Free energy of a three-state model with exclusions on the square lattice

Each site of the infinite square lattice is in one of the states a, b, c. Nearest neighbours may not form the pairs ac, bb or cc, in either order. The states have activities (1, 2, 1). Bound κ = lim Z^(1/N), where Z sums these weights on a rectangle of N sites with free boundaries. The free energy per site is −kT ln κ.

Bounds are rounded outwards (lower ones down, upper ones up). Gaps and percentages come from the printed numbers.

Let λₙ and μₙ be the growth factors of Z per row on an open strip and on a cylinder, with rows of n sites. Building Z column by column instead uses a matrix S that is symmetric, because the weights are mirror symmetric. Rayleigh's principle for S, with half of a strip as trial vector, gives κ^(n−m) ≥ λₙ/λₘ for odd m < n, and tr Sⁿ gives κⁿ ≤ μₙ for even n (Calkin–Wilf).

Each growth factor is the top eigenvalue of a transfer matrix T. Rows equivalent under spatial symmetry form one class. Entry (i, j) sums the weights of all rows of class j that can follow one of class i. Rows that are forbidden, or that nothing can follow, are left out.

Strip of 1, on a, b, c: T = [1 2 0; 1 0 1; 0 2 0] has the characteristic factor x³ − x² − 4x + 2, so λ₁ ≈ 2.3429.
Strip of 2, on aa, ab, bc: T = [1 4 0; 1 2 2; 0 2 2] has the characteristic factor x³ − 5x² + 8, so λ₂ ≈ 4.6262. Closing it changes nothing, so μ₂ = λ₂.
Strip of 3, on aaa, aab, aba, abc, bab, bcb, cbc: T = [1 4 2 0 4 0 0; 1 2 2 2 0 0 0; 1 4 0 0 4 4 0; 0 2 0 0 4 4 0; 1 0 2 4 0 0 2; 0 0 2 4 0 0 2; 0 0 0 0 4 4 0] maps (43, 29, 47, 36, 37, 32, 30) to (401, 267, 435, 334, 341, 298, 276), so 276/30 ≤ λ₃ ≤ 401/43. Numerically, λ₃ ≈ 9.2556.
Cylinder of 3, on aaa, aab: T = [1 6; 1 4], so μ₃ = (5 + √33)/2 ≈ 5.3723.
Strip of 4, on aaaa, aaab, aaba, aabc, abab, abcb, baab, babc, bcbc: T = [1 4 4 0 8 0 4 0 0; 1 2 4 2 4 0 0 4 0; 1 4 2 0 4 4 4 0 0; 0 2 0 0 4 4 4 0 0; 1 2 2 2 4 4 0 4 4; 0 0 2 2 4 4 0 4 4; 1 0 4 4 0 0 0 0 0; 0 2 0 0 4 4 0 4 4; 0 0 0 0 4 4 0 4 4] maps (42, 36, 37, 27, 49, 43, 16, 40, 36) to (790, 672, 692, 504, 914, 800, 298, 744, 672), so 744/40 ≤ λ₄ ≤ 790/42. Numerically, λ₄ ≈ 18.645.
Cylinder of 4, on aaaa, aaab, abab, abcb, bcbc: T = [1 8 8 0 0; 1 6 4 4 0; 1 4 4 8 4; 0 2 4 8 4; 0 0 4 8 4] maps (8, 7, 10, 9, 8) to (144, 126, 180, 158, 144), so 158/9 ≤ μ₄ ≤ 144/8. Numerically, μ₄ ≈ 17.815.
Cylinder of 6, on aaaaaa, aaaaab, aaabab, aaabcb, aabaab, ababab, ababcb, abcbcb, bcbcbc: T = [1 12 24 0 12 16 0 0 0; 1 10 16 4 8 8 8 0 0; 1 8 12 8 4 8 16 8 0; 0 2 8 8 4 8 16 8 0; 1 8 8 8 8 0 0 0 0; 1 6 12 12 0 8 24 24 8; 0 2 8 8 0 8 24 24 8; 0 0 4 4 0 8 24 24 8; 0 0 0 0 0 8 24 24 8] maps (21, 18, 24, 21, 8, 38, 34, 31, 29) to (1517, 1309, 1749, 1524, 589, 2765, 2492, 2276, 2096), so 1517/21 ≤ μ₆ ≤ 589/8. Numerically, μ₆ ≈ 73.081.

Each eigenvalue lies between a Rayleigh quotient and the largest ratio (Tv)ᵢ/vᵢ of a positive vector (Collatz–Wielandt), and what follows uses those enclosures unrounded, or the exact values. The table takes the best m, and gives the least gap so far in ln κ over the estimated entropy, Δ ≈ 0.39 per site.
n | m | κ ≥ | κ ≤ | gap/Δ | time
2 | 1 | 1.9745 | 2.1509 | 22% | <0.01 s
3 | 1 | 1.9875 | – | 20% | <0.01 s
4 | 3 | 2.0144 | 2.0545 | 5.1% | <0.01 s
5 | 3 | 2.0192 | – | 4.4% | <0.01 s
6 | 5 | 2.0306 | 2.0448 | 1.8% | 0.02 s
7 | 5 | 2.0327 | – | 1.5% | <0.01 s
8 | 7 | 2.0377 | 2.0430 | 0.67% | 0.07 s
9 | 7 | 2.0386 | – | 0.55% | 0.07 s
10 | 9 | 2.0406 | 2.0426 | 0.25% | 1 s
11 | 9 | 2.0409 | – | 0.21% | 1 s
12 | 11 | 2.04175 | 2.04249 | 0.093% | 11 s

Parity matters here: μ₃^(1/3) = 1.751 is below κ.

Altogether 0.71380 ≤ ln κ ≤ 0.71417. Averaging each interaction independently, like Pauling, gives κ ≈ 4 × (9/16)² = 1.2656, whose logarithm lies 123% of Δ below the lower bound.